Gap between bands 1 and 2 in the continuum model of graphene twisted by 1.1°, with a sublattice mass

Write wave vectors in the basis of two unit moiré reciprocal vectors, the second 60° anticlockwise of the first, so that G has integer entries and K = (1/3, 1/3). In one valley and in meV, layer 1 has 330 σ·p + 15 σz with p = k + G + K, and layer 2 has 330 σ·p − 30 σz with p = k + G − K. Tunnelling from 2 to 1 is T = Σ (90 + 120 σ·n) exp(iq·r), over q = (−1/3, −1/3), (2/3, −1/3), (−1/3, 2/3), where n is q's direction turned anticlockwise by 90°. Number the bands in order as …, −1, 1, …, continuing from the bare cones. Bound Δ = min E₂(k) − max E₁(k).

Bounds, including those on ‖W‖ and |k| below, are rounded outwards (lower ones down, upper ones up). Percentages and bounds on Δ come from the printed numbers.

T is 90 times one sum of three phases on its diagonal, and 120 times two others off it, and the three sums' squared sizes add up to 9. So W, which is all of H but the kinetic term, has ‖W‖ ≤ 3√(90² + 120²) + 30 ≤ 480.

H has no lowest level, so a truncated matrix A gives no bound by itself. In the window |E| < 110, and for |k| ≤ 0.578, an omitted wave keeps a margin d = 330(|G ± K| − 0.578) − 480 − 110. If every d is positive, the omitted block of H − E has an inverse between ±1/d, even while W is being switched on. So by the Schur complement, with N states kept, bands 1 and 2 lie between levels N/2 + 1 and N/2 + 2 of A − R and the same levels of A + R, where R = Σ W|p⟩⟨p|W/d over the omitted states. A bound counts only if it falls inside the window. Where a coarse search puts the edges:

states | least d | E₁ at Γ, in A | certified | E₂ at Γ, in A | certified
24 | 330(√(7/3) − 0.578) − 590 ≈ −277 | 12.41 | no bound | 29.40 | no bound
48 | 330(√(13/3) − 0.578) − 590 ≈ −94 | 12.24 | no bound | 27.60 | no bound
108 | 330(√(25/3) − 0.578) − 590 ≈ 172 | 11.95 | [11.82, 12.09] | 27.54 | [27.42, 27.65]
168 | 330(√(37/3) − 0.578) − 590 ≈ 378 | 11.951 | [11.949, 11.953] | 27.536 | [27.534, 27.538]

In A, E₁ is too high with 24 or 48 states, and E₂ is too high with 24 or 48 states. Threefold rotations leave 1/3 of the zone, a polygon with corners Γ = (0, 0), M′ = (1/2, −1/2), M = (0, 1/2), K′ = (2/3, −1/3) and K = (1/3, 1/3).

k | bare cones | E₁ | E₂
Γ | 191, 191 | [11.9, 12.0] | [27.5, 27.6]
M′ | 95, 95 | [2.8, 3.0] | [93.2, 93.3]
K | 0, 191 | [2.4, 2.5] | [88.1, 88.3]
K′ | 0, 191 | [1.9, 2.0] | [88.9, 89.0]

A is affine in k. On a triangle, the top Ritz value of A + R in the centre's states up to band 1 is convex, and so greatest at a corner. Six triangles give E₁ ≤ 28.2, as the worst cell keeps the better bound that the same test gave on a larger cell, from which it was cut:

corners | top Ritz value there | bound kept from a larger cell
Γ, M, (1/6, 1/6) | 26.1, 12.3, 5.2 | –
Γ, (1/3, −1/6), K | 24.1, 21.0, 21.3 | –
Γ, M′, (1/3, −1/6) | 26.0, 12.6, 5.7 | –
(1/6, 1/6), M, K | 6.4, 8.3, 8.5 | –
(1/3, −1/6), M′, K′ | 7.1, 8.5, 7.6 | –
(1/3, −1/6), K′, K | 11.4, 15.6, 29.1 | 28.2 on Γ, K′, K

For E₂, add to A − R a large multiple of the projector on the centre's states up to band 1. By its rank, the least eigenvalue is still at most the level that bounds E₂. That is concave, and so least at a corner. Six triangles give E₂ ≥ 0.9:

corners | least eigenvalue there
Γ, M, K | 0.9, 87.0, 75.8
Γ, (1/3, −1/6), (1/6, 1/6) | 7.9, 51.1, 51.2
Γ, M′, (1/3, −1/6) | 6.8, 86.0, 62.1
(1/6, 1/6), (1/3, −1/6), K | 63.1, 36.2, 76.1
(1/3, −1/6), M′, K′ | 63.9, 86.5, 82.4
(1/3, −1/6), K′, K | 56.2, 72.9, 59.2

Conversely, E₁ ≥ 11.949 at Γ and E₂ ≤ 27.071 at about (0.038, −0.001), found by the bisection below, so Δ ≤ 15.122. The slack is the distance to that, as a share of its size. Now bisect the worst cell repeatedly, each half keeping its parent's bound if that is better.

triangles | max E₁ ≤ | min E₂ ≥ | Δ ≥ | slack | time
6 + 6 | 28.2 | 0.9 | −27.3 | 281% | 0.5 s
24 + 24 | 15.9 | 25.0 | 9.1 | 40% | 2.5 s
100 + 100 | 11.953 | 27.062 | 15.109 | 0.086% | 10 s

So 15.109 ≤ Δ ≤ 15.122 meV. Discarding the cells whose bounds rule them out puts the maximum within 0.0046 of Γ and the minimum within 0.016 of (0.038, −0.001), up to symmetry, so the gap is indirect.